A Landau-level droplet of nine spin-polarized fermions at L = 60 with V₁ repulsion: bounds from smaller clusters

Nine spin-polarized fermions in the plane are restricted to one Landau level, with orbitals of angular momentum 0, 1, 2, … and total angular momentum L = 60, which leaves 1,076 states. A pair of relative angular momentum m (odd) has the energy V_m = 1 at m = 1 and 0 beyond. Bound the least interaction energy E.

Bounds are rounded outwards (lower ones down, upper ones up), the certificate's constant down, and the first term of each S(x) up. Gaps come from the printed numbers.

The energy is Σ V_m n_m, where n_m ≥ 0 is the mean number of pairs with that m, so conditions on the n_m bound it from below. The m of the 36 pairs sum to 9/2 times the part of L that isn't in the centre of mass, so Σ m n_m ≤ 9·60/2 = 270, a mean m ≤ 15/2. That allows n₃ = 36, so it gives only E ≥ 0.

The guiding-centre structure factor at wave number √x is a mean square. Averaged over directions, that says S(x) = 4.5 exp(x/2) + Σ n_m L_m(x) ≥ 0, with Laguerre's L_m. With the first term rounded up, that optimum has S(1) ≈ 7.42 + 36·(−0.667) ≈ −16.6. Imposing it at 19 points up to x = 5 gives 0.85, at n₁ ≈ 0.853, n₃ ≈ 18.11, n₉ ≈ 2.97, n₁₁ ≈ 10.72 and n₂₁ ≈ 3.34 (rounded afterwards). The rounded certificate is V_m ≥ 0.7147 − 0.05225 m + 0.3579 L_m(0.5) + 0.8555 L_m(0.6) + 0.3675 L_m(1.5) for m = 1, 3, …, 59, so E ≥ 36·0.7147 − 0.05225·270 − 0.3579·5.78 − 0.8555·6.08 − 0.3675·9.53 ≥ 0.84. The unrounded certificate, which isn't printed, proves the stronger 0.85.

Clusters give another bound. Let e_k(M) be the least energy of k particles with angular momentum M. Any k of the nine have the same energy per pair as the whole, and a mean internal M ≤ 60(k − 1)/8, so the lower convex hull of e_k over all M ≤ 60 bounds that energy. Only M near the mean are listed, but the hull also takes in the others, bounded by diagonalization or by the hull for k − 1.
k = 3, mean M ≤ 15: the bound on e₃(9) is already 0, so there is no gain.
k = 4, mean M ≤ 45/2: the bound on e₄(18) is already 0, so there is no gain.
k = 5, mean M ≤ 30: the bound on e₅(30) is already 0, so there is no gain.
k = 6, mean M ≤ 75/2: for M = 33 to 42, e₆ ≥ 1.2347, 1.2347, 0.8329, 0.8329, 0.8329, 0.8329, 0.4146, 0.4146, 0.4129, 0.4129. The hull rests on M = 35 and 39, so E ≥ (36/15)·[(3/8)·0.8329 + (5/8)·0.4146] ≥ 1.37.

From above, the best single configuration, in the orbitals 0, 4, 5, 6, 7, 8, 9, 10, 11, has n₁, n₃, …, n₁₅ ≈ 5.90, 6.62, 5.18, 3.57, 3.19, 3.21, 3.16, 2.42 and, from all its unrounded n_m, E ≤ 5.90. Diagonalization gives 4.66, 8.37, 5.86, 3.92, 2.95, 2.52, 2.14, 1.76 and E ≤ 4.66.
bound | largest matrix | E ≥ | gap/4.66 | time
pairs | 1 | 0.00 | 100% | –
pairs and S(x) | 1 | 0.85 | 82% | 90 ms
k = 3 | 33 | 0.00 | 100% | 10 ms
k = 4 | 120 | 0.00 | 100% | 20 ms
k = 5 | 377 | 0.00 | 100% | 0.1 s
k = 6 | 1206 | 1.37 | 71% | 1 s

For L = 57 to 62, the best of these methods, rerun at each L, put E in [1.84, 5.13], [1.68, 5.13], [1.52, 5.05], [1.37, 4.66], [1.21, 4.66], [1.05, 4.63].